Moment hierarchy for the spin-1/2 XXZ model in a field on a partly triangle-decorated deltoidal trihexagonal lattice, J = (1, 1, 1, 1), Δ = 0.5, h = 1.2

Spins 1/2 with Pauli matrices X, Y, Z sit on the infinite deltoidal trihexagonal lattice with an extra site joined to both ends of each bond of one kind. Its 2D cell has twelve sites (A1 to A3, B, C1, C2, D1 to D6), and B(−1,1) is B shifted by (−1,1) cells. Each cell's 24 bonds form four symmetry classes:
class 1, J₁ = 1: A1–B, A1–B(−1,1), A2–B, A2–B(0,1), A3–B, A3–B(−1,0) (original bonds, making a connected net)
class 2, J₂ = 1: A1–C1, A1–C2, A2–C1(1,0), A2–C2, A3–C1, A3–C2(0,−1) (original bonds, making a connected net)
class 3, J₃ = 1: A1–D4, A1–D6, A2–D3, A2–D5(1,0), A3–D1, A3–D2 (making three-site paths)
class 4, J₄ = 1: C1–D2, C1–D5, C1–D6, C2–D1(0,1), C2–D3, C2–D4 (making three-arm stars)
H = Σ J (XᵢXⱼ + YᵢYⱼ + Δ ZᵢZⱼ) − h Σ Zᵢ counts each bond once, with Δ = 0.5 and h = 1.2. Bound the ground-state energy per site, e.

Bounds and proved ranges are rounded outwards (lower ends down, upper ends up), and the levels in the term-by-term sum down. Gaps and percentages come from the printed numbers.

Let t₁, t₂, t₃, t₄ be the means of ⟨XX + YY⟩ over each class, z₁, z₂, z₃, z₄ those of ⟨ZZ⟩ over each class and m(A), m(B), m(C), m(D) those of ⟨Z⟩ over each letter's sites. Then e = 0.5 t₁ + 0.5 t₂ + 0.5 t₃ + 0.5 t₄ + 0.25 z₁ + 0.25 z₂ + 0.25 z₃ + 0.25 z₄ − 0.3 m(A) − 0.1 m(B) − 0.2 m(C) − 0.6 m(D). Averaged over spin rotations about z, a bond has ⟨XX⟩ = ⟨YY⟩ = t/2. Let each bond take the field 0.2 |J| from an A site, 0.2 |J| from a B site, 0.2 |J| from a C site and 0.6 |J| from a D site. One bond splits into blocks with ZZ = −1 and 1, with levels −2.5, 1.5, 0.1, 0.9 in classes 1 and 2; −0.5 ± √4.16, −0.3, 1.3 in classes 3 and 4. Term by term, e ≥ −2.5 − 2.5397 = −5.0397.

Any state bounds e from above. These repeat a unit along the given cell vectors, perhaps with commuting or disjoint gates on top, so that interval arithmetic can evaluate them on the infinite lattice.
optimized unit | repeated by | e ≤
twelve unentangled spins | (1,0) (0,1) | −1.6128
twelve spins with 24 commuting gates exp(−iθSᶻSᶻ), one a bond, in local axes | (1,0) (0,1) | −1.8714
one 12-site cluster | (1,0) (0,1) | −1.8370
two 12-site clusters joined by six 4-site gates | (1,0) (1,−2) | −1.8974

The matrix ⟨P†Q⟩ over any list of operators is positive semidefinite in every state. A ground state averaged over symmetries keeps its energy, so entries can be equated under translations and 12 point operations, and many vanish or coincide by spin symmetries and time reversal. Optimizing over the remaining entries, or moments, is a semidefinite program, whose dual certificate is verified in interval arithmetic. Lists are centred on A1, B, C1 and D1, with 1 included, and reach is the sum of an operator's sites' distances from the centre, in bonds. For example, with A1, B, C1, D4 as sites 0 to 3, the matrix's real part includes
P \ Q | X₀ | X₁ | X₂ | iZ₀Y₂ | iZ₀Y₃
X₀ | 1 | (1/2)t₁ | (1/2)t₂ | (1/2)t₂ | (1/2)t₃
X₁ | (1/2)t₁ | 1 | ⟨X₁X₂⟩ | 0 | 0
X₂ | (1/2)t₂ | ⟨X₁X₂⟩ | 1 | −z₂ | 0
iZ₀Y₂ | (1/2)t₂ | 0 | −z₂ | 1 | ⟨Y₂Y₃⟩
iZ₀Y₃ | (1/2)t₃ | 0 | 0 | ⟨Y₂Y₃⟩ | 1

rung | operators added (how many at each centre) | moments | e ≥ | relative gap to −1.8974 | seconds
1 | X, Y, Z to reach 1 (21+21+21+9); H's own bond strings to reach 1 (18+18+18+6) | 66 | −2.2464 | 18% | <0.1
2 | X, Y, Z to reach 3 (159+183+102+78); H's own bond strings to reach 3 (78+108+63+33) | 1095 | −2.2285 | 17% | 2
3 | other Pauli strings on bonds to reach 2 (48+36+54+18) | 1375 | −2.0426 | 7.7% | 3
4 | X, Y, Z to reach 4 (273+399+210+177); H's own bond strings to reach 5 (216+270+144+102); other Pauli strings on bonds to reach 4 (180+288+144+96) | 4480 | −2.0208 | 6.5% | 55

Starting from rung 3's −2.0426, each group of operators is either dropped or extended by one shell, and the extensions' gains were used to choose rung 4:
operators | e ≥ if dropped | next reach (how many) | moments | e ≥ if extended
X, Y, Z | −2.1640 | 4 (273+399+210+177) | 2129 | −2.0317
H's own bond strings | −2.0794 | 4 (90+144+72+48) | 1554 | −2.0422
other Pauli strings on bonds | −2.2285 | 3 (156+216+126+66) | 1968 | −2.0250
Dropping other Pauli strings on bonds costs most, 0.1859 or 128% of that rung's gap. Of the extensions that were run, that of other Pauli strings on bonds gains most, 0.0176 or 12% of that rung's gap.

Rung 4 raises the −5.0397 found by hand to −2.0208, with a separate certificate that isn't printed. So −2.0208 ≤ e ≤ −1.8974, which is 0.2846 to 0.4080 below the unentangled state's −1.6128. Minimizing and maximizing a mean under rung 3 and e ≤ −1.8974 bounds it too.
symmetry-averaged mean | rung 4, uncertified | best trial state | proved range
t₁ | −1.004 | −0.960 | −1.138 to −0.474
t₂ | −0.811 | −0.771 | −1.224 to 0.276
t₃ | −0.323 | −0.204 | not run
t₄ | −0.524 | −0.530 | not run
z₁ | −0.235 | −0.113 | not run
z₂ | −0.251 | −0.201 | not run
z₃ | −0.054 | 0.040 | not run
z₄ | −0.329 | −0.375 | not run
m(A) | 0.034 | 0.082 | not run
m(B) | 0.177 | 0.141 | not run
m(C) | −0.245 | −0.323 | not run
m(D) | 0.823 | 0.880 | ≥ 0.175
XX on A1–A2 (2 steps) | 0.431 | not run | −0.154 to 0.703
XX on A1–D2 (2 steps) | −0.029 | not run | −0.410 to 0.374
XX on A1–D1 (3 steps) | −0.069 | not run | −0.490 to 0.376
XX on A1–C1(1,0) (3 steps) | −0.275 | not run | not run
XX on A1–D4(−1,0) (4 steps) | −0.049 | not run | not run

At other values of h, rung 3 and a state with commuting gates, its repeating unit and angles chosen afresh for each row, give these bounds, beside some of the rung's uncertified means:
h | e ≥ | e ≤ | relative gap | m(A) | m(B) | m(C) | m(D) | XX on A1–A2
0.45 | −1.8134 | −1.5868 | 14% | −0.02 | 0.08 | −0.13 | 0.36 | 0.40
0.7 | −1.8685 | −1.6689 | 12% | −0.02 | 0.12 | −0.23 | 0.62 | 0.43
0.95 | −1.9484 | −1.7656 | 10% | −0.01 | 0.15 | −0.26 | 0.77 | 0.44
1.45 | −2.1465 | −1.9845 | 8.2% | 0.05 | 0.19 | −0.21 | 0.88 | 0.44
1.7 | −2.2583 | −2.1041 | 7.3% | 0.09 | 0.21 | −0.17 | 0.90 | 0.44
2.2 | −2.5028 | −2.3614 | 6.0% | 0.16 | 0.24 | −0.08 | 0.94 | 0.43